Weighted clusters for the spin-1/2 Heisenberg model on a bond-depleted simple cubic lattice, J = (1, 1, 1)

Spins 1/2 sit on an infinite simple cubic lattice with 2/9 of its bonds removed. Its 3D cell has three sites (A, B1, B2), and A(1,0,0) is A shifted by (1,0,0) cells. Each cell's seven bonds form three symmetry classes:
class 1, J₁ = 1: A–A(1,0,0) (making chains)
class 2, J₂ = 1: A–B1, A–B1(0,1,0), A–B2(0,0,−1), A–B2(0,−1,−1) (making one-dimensional strands)
class 3, J₃ = 1: B1–B2, B1–B2(0,−1,0) (making chains)
H = Σ J Sᵢ·Sⱼ counts each bond once, with ħ = 1. Bound the ground-state energy per site, e.

Bounds are rounded outwards (lower ones down, upper ones up). Unless stated otherwise, gaps and percentages come from the printed numbers.

Let c₁, c₂, c₃ be the means of ⟨S·S⟩ over each class. Then e = (1/3)c₁ + (4/3)c₂ + (2/3)c₃. Adding angular momenta shows 2c₂ + 2c₃ ≥ −3/2 on a four-arm star (B1, A, B2, A(0,−1,0), B2(0,−1,0)) and 2c₁ + 4c₂ ≥ −2 on a six-arm star (A, B1, A(1,0,0), A(−1,0,0), B1(0,1,0), B2(0,0,−1), B2(0,−1,−1)). Multiplying by 1/3 and 1/6 and summing gives e ≥ −0.8334.

Any state bounds e from above. These repeat a unit along the given cell vectors, perhaps with commuting or disjoint gates on top, so that interval arithmetic can evaluate them on the infinite lattice.
optimized unit | repeated by | e ≤
six unentangled spins | (2,0,0) (1,0,−1) (0,1,0) | −0.5833
six spins with 14 commuting gates exp(−iθSᶻSᶻ), one a bond, in local axes | (2,0,0) (1,0,−1) (0,1,0) | −0.7183
one 16-site and one 8-site cluster | (2,1,0) (1,−1,1) (1,−2,−1) | −0.6777
one 12-site cluster joined by three 4-site gates | (2,0,0) (1,0,−1) (0,2,0) | −0.7183

For Anderson's cluster bound, spread one cell's total couplings, 1 for c₁, 4 for c₂ and 2 for c₃, over the matching terms in a cluster, to make an operator W. Averaged over its symmetry copies, ⟨W⟩ = 3e in the ground state, so e ≥ λ/3 for its lowest eigenvalue λ. The weights can be tuned, and other terms added with weights that cancel over equivalent places, since neither changes that average. These are six of 47 clusters tried with tuned weights, each the best trade-off of bound and simplicity in its size range, except V, picked as a weaker contrast:
I, a square with three of its ten neighbours: A, B1, B2, B1(0,1,0), A(−1,0,0), A(0,0,1), A(0,1,1)
II, a class-2 bond with seven of its eight neighbours: A, B1, B1(0,1,0), B2, B2(0,−1,−1), A(1,0,0), A(−1,0,0), B2(0,0,−1), B2(0,−1,0)
III, a class-2 bond with its eight neighbours and one further site: A, B1, A(0,−1,0), B2(0,−1,−1), B1(0,1,0), B2, B2(0,−1,0), B2(0,0,−1), B1(0,−1,0), A(1,0,0), A(−1,0,0)
IV, a class-2 bond with its eight neighbours and three further sites: A, B1, A(0,−1,0), B2(0,−1,−1), B1(0,1,0), B2, B2(0,−1,0), B2(0,0,−1), A(0,0,1), A(1,0,0), A(−1,0,0), B1(0,−1,0), A(0,1,1)
V, A with its six neighbours and six further sites: A, A(1,0,0), A(−1,0,0), B1, B1(0,1,0), B2(0,0,−1), B2(0,−1,−1), A(0,1,0), A(0,−1,0), B2, B1(0,0,−1), A(2,0,0), A(−2,0,0)
VI, a class-2 square with its twelve neighbours: A, B1, A(0,−1,0), B2(0,−1,−1), B1(0,1,0), B1(0,−1,0), B2(0,0,−1), B2(0,−2,−1), B2, B1(0,0,−1), B2(0,−1,0), B1(0,−1,−1), A(1,0,0), A(−1,0,0), A(1,−1,0), A(−1,−1,0)

The table has certified lower bounds on e, with the number of free weights in brackets. The gap is from a row's best bound to the best trial state's energy, relative to that energy's magnitude, 0.7183.
cluster | sites | bonds by class | equal weights | tuned weights | added pair terms | added four-site terms | gap | seconds
I | 7 | 1+4+2 | −0.9000 | −0.8999 (1) | −0.8843 (2) | none free | 23% | <0.1
II | 9 | 2+4+3 | −0.8569 | −0.8408 (5) | −0.8221 (14) | −0.8215 (89) | 14% | 2
III | 11 | 2+7+4 | −0.8694 | −0.8147 (9) | −0.7970 (25) | not run | 11% | 0.9
IV | 13 | 2+10+4 | −0.8392 | −0.8002 (12) | −0.7816 (40) | not run | 8.8% | 10
V | 13 | 4+8+4 | −0.9278 | −0.8487 (2) | −0.8426 (3) | none free | 17% | 1
VI | 16 | 4+8+8 | −0.8182 | −0.7931 (2) | −0.7789 (7) | not run | 8.4% | 15
On VI, tuned weights close 25% of the gap from −0.8182 and added pair terms 14%. The 11 sites of III beat the 13 of V by 0.0456.

Number the sites of VI from 1 to 16. Each row's terms share its weight evenly.
for | terms | equal weight | mean in a ground state of that W | tuned weight
c₁ | 1–13, 1–14, 3–15, 3–16 | 1 | −0.257 | 1
c₂ | 1–2, 1–4, 2–3, 3–4 | 2 | −0.322 | 2.7
c₂ | 1–5, 1–7, 3–6, 3–8 | 2 | −0.343 | 1.3
c₃ | 2–9, 2–11, 4–10, 4–12 | 1 | −0.342 | 1.7
c₃ | 5–9, 6–11, 7–10, 8–12 | 1 | −0.526 | 0.3
Equal weights let c₃ be −0.526 on 5–9 but −0.342 on the equivalent 2–9. Tuning gives these two terms the weights 0.075 and 0.43, and both means become −0.385 in a mixture of the tuned W's lowest states. For total Sᶻ = 0, 1, 2, 3, 4, W's lowest levels are −2.3791, −2.3791, −2.3791, −2.2707, −2.1107, and no other sector goes below the least of them. With these rounded weights, interval Cholesky factorization proves W ≥ −2.3792, so e ≥ −0.7931.

That optimum still tells apart operators that the lattice makes equivalent. Added terms equalize the sets (a), (b) and (c) in turn, each the best of up to four tried, using three of the five further free weights.
set | added terms | mean just before its turn | weight
(a) | S·S on 2–13, 2–14, 2–15, 2–16, 4–13, 4–14, 4–15, 4–16 | 0.197 | −0.838
(a) | S·S on 5–13, 5–14, 6–15, 6–16, 7–13, 7–14, 8–15, 8–16 | 0.239 | 0.838
(b) | S·S on 2–5, 2–6, 4–7, 4–8 | 0.220 | −0.621
(b) | S·S on 9–11, 10–12 | 0.238 | 0.621
(c) | S·S on 2–4 | 0.204 | −0.244
(c) | S·S on 5–7, 6–8 | 0.242 | 0.244
The five earlier weights are now 1, 2.693, 1.307, 1.976, 0.024. With this rounding, W ≥ −2.3374, so e ≥ −0.7792, a gain of 0.0139. With unrounded weights, the three steps bring 63%, 19% and 18% of the gain. The table's −0.7789 comes from a separate certificate, with all seven free weights tuned to seven decimals.

The best lower bound is the table's entry for VI with added pair terms, whose certificate isn't printed. So −0.7789 ≤ e ≤ −0.7183, which is 0.1350 to 0.1956 below the unentangled state's −0.5833. Quantum Monte Carlo on 960 sites at temperature 1/40 gives an uncertified −0.7375 ± 0.0001, 68% of the way from the lower bound to the upper.
uncertified mean | optimum of cluster VI | best trial state | difference × coefficient in e
c₁ | −0.2896 | −0.1893 | 0.0334
c₂ | −0.3252 | −0.3181 | 0.0095
c₃ | −0.3732 | −0.3466 | 0.0177
The last column adds up to 0.0606, which is cluster VI's gap.

Retuning cluster IV, without added terms, at other values of J₃ gives these bounds, beside its uncertified means:
J₃ | e ≥ | c₁ | c₂ | c₃
0.25 | −0.6183 | −0.27 | −0.35 | −0.34
0.5 | −0.6764 | −0.28 | −0.35 | −0.36
0.75 | −0.7373 | −0.29 | −0.34 | −0.37
1.25 | −0.8646 | −0.32 | −0.32 | −0.39
1.5 | −0.9303 | −0.33 | −0.32 | −0.40
2 | −1.0648 | −0.35 | −0.30 | −0.41
Used as a trial state at another J₃, the original ground state has energy e + ((2/3)c₃)(J₃ − 1), which can't be below that row's bound. Since e ≤ −0.7183, J₃ = 2 gives c₃ ≥ (−1.0648 + 0.7183)/(2/3) ≥ −0.520 and J₃ = 0.25 gives c₃ ≤ (−0.6183 + 0.7183)/(−0.5) ≤ −0.200.